Free energy of the Ising antiferromagnet on the face-centred cubic lattice with two types of bond

The infinite face-centred cubic lattice has a site at each integer (x,y,z). Sites that differ by (0,1,0), (0,0,1), (1,−1,0) or (1,0,−1) share a bond of type 1, and those that differ by (1,0,0) or (0,1,−1) share a bond of type 2. Each site has a spin + or −, and δᵢⱼ is 1 for equal spins and 0 otherwise. The Boltzmann weight has a factor (7/8)^δᵢⱼ for each bond of type 1 and (4/5)^δᵢⱼ for each bond of type 2. Up to a shift of the energy's zero, that is H = −ΣJσᵢσⱼ with βJ₁ = −0.067 and βJ₂ = −0.112. Z sums these weights on a box of N sites with free boundaries. Bound p = lim (ln Z)/N, which is −βf per site.

Bounds are rounded outwards (lower ones down, upper ones up). Gaps and percentages come from the printed numbers, unless stated otherwise.

The best product state found is uniform. By Gibbs–Bogoliubov, p is at least any state's entropy plus its mean log weight, here ln 2 + 2 ln(7/8) + ln(4/5), so p ≥ 0.2029.

Order the sites by z, then y, then x, and write the weight as a product of one factor W per site, which depends on that site and on a few earlier ones, its shield. Summing over the last site turns its W into a number R(shield), and so on backwards, so each site multiplies Z by between min R and max R. Moving a positive factor from some sites in one W to their translates in another leaves p unchanged, and can make R more even. Site 0 is the origin, and its shield is the first k of 1, 2, … = (−1,0,0), (1,−1,0), (0,−1,0), (0,1,−1), (1,0,−1), (0,0,−1), (1,1,−1), (2,−1,0), (0,2,−1), (−1,2,−1), (2,0,−1), (−1,1,−1), (2,1,−1), (1,2,−1). Shield states are listed up to reversing all spins.

With nothing moved, only the sites that interact with site 0 matter.
W = (7/8)^(δ₀₂ + δ₀₃ + δ₀₅ + δ₀₆) · (4/5)^(δ₀₁ + δ₀₄). The 32 sums run from R(+++−−−) = 2×0.6125 = 1.225 to R(++++++) = 0.375 + 1 = 1.375.
Hence, rounding outwards, 1.225 ≤ e^p ≤ 1.376, and 0.202 ≤ p ≤ 0.320.

At k = 6, move factors from 1,3 to 0,2; 1,6 to 0,5; 2,5 to 0,4 and 5,6 to 0,1.
W = (7/8)^(δ₀₂ + δ₀₃ + δ₀₅ + δ₀₆) · (4/5)^(δ₀₁ + δ₀₄) · (39/38)^(δ₀₂ − δ₁₃) · (44/43)^(δ₀₅ − δ₁₆) · (55/54)^(δ₀₄ − δ₂₅) · (38/37)^(δ₀₁ − δ₅₆). The 32 sums run from R(+−+−−+) = 0.588 + 0.613 = 1.201 to R(+−−−+−) = 0.736 + 0.560 = 1.296.
Hence, rounding outwards, 1.200 ≤ e^p ≤ 1.296, and 0.182 ≤ p ≤ 0.260.

At k = 7, move factors from 1,3 to 0,2; 1,4 to 0,7; 1,6 to 0,5; 4,5 to 0,2 and 4,6 to 0,3.
W = (7/8)^(δ₀₂ + δ₀₃ + δ₀₅ + δ₀₆) · (4/5)^(δ₀₁ + δ₀₄) · (45/44)^(2δ₀₂ − δ₁₃ − δ₄₅) · (41/40)^(δ₀₇ − δ₁₄) · (40/39)^(δ₀₃ + δ₀₅ − δ₁₆ − δ₄₆). The 64 sums run from R(+−++−++) = 0.467 + 0.745 = 1.212 to R(++−−++−) = 0.5606 + 0.7175 ≈ 1.278.
Hence, rounding outwards, 1.211 ≤ e^p ≤ 1.279, and 0.191 ≤ p ≤ 0.247.

Next, arbitrary moved factors are optimized for each side separately, the lower one by a local search. The upper bound is then the Markov entropy decomposition, which replaces the entropy per site by that of a site given its shield. Gaps are relative to Δ = p − 0.2029, the gain over uniformly random states, which is 0.0183 at the midpoint of the best bounds.
k | shield states | p ≥ | p ≤ | gap/Δ | time
6 | 32 | 0.202 | 0.244 | 230% | 0.09 s
7 | 64 | 0.206 | 0.235 | 158% | 0.1 s
8 | 128 | 0.206 | 0.235 | 158% | 0.2 s
9 | 256 | 0.208 | 0.233 | 137% | 0.2 s
10 | 512 | 0.211 | 0.231 | 109% | 0.3 s
11 | 1,024 | 0.216 | 0.227 | 60% | 0.4 s
12 | 2,048 | 0.2185 | 0.2242 | 31% | 0.6 s
13 | 4,096 | 0.2187 | 0.2237 | 27% | 2 s
14 | 8,192 | 0.2190 | 0.2234 | 24% | 4 s

Adding (2,0,−1) at k = 11 divides the gap by 1.8, while adding (2,−1,0) at k = 8 doesn't change it to the digits shown. The table's lower bounds first beat the product state's at k = 7. The Bethe approximation, 0.2243, lies 4.9% of Δ above the best upper bound. At k = 10, the upper bound is 0.320 with nothing moved, no better with one-site factors and 0.231 with pairs, as with all factors. Leaving one site that doesn't interact with site 0 out of the k = 10 shield raises the unrounded upper bound by these shares of Δ: (1,1,−1) 33%, (2,−1,0) 2.7%, (0,2,−1) 18%, (−1,2,−1) 11%.

The local distribution that attains the k = 14 upper bound has, uncertified, ⟨δᵢⱼ⟩ = 0.473 on type 1 and ⟨δᵢⱼ⟩ = 0.443 on type 2, against 0.500 and 0.500 in the product state. With the weight (4/5)^(δᵢⱼ) changed to w^(δᵢⱼ), w = 8/11 gives p ≤ 0.1417 and w = 22/25 gives p ≤ 0.3105. As p is convex in ln w, with slope 2⟨δᵢⱼ⟩ on type 2, chords to p ≥ 0.2190 prove 0.405 ≤ ⟨δᵢⱼ⟩ ≤ 0.481, averaged over bonds of type 2.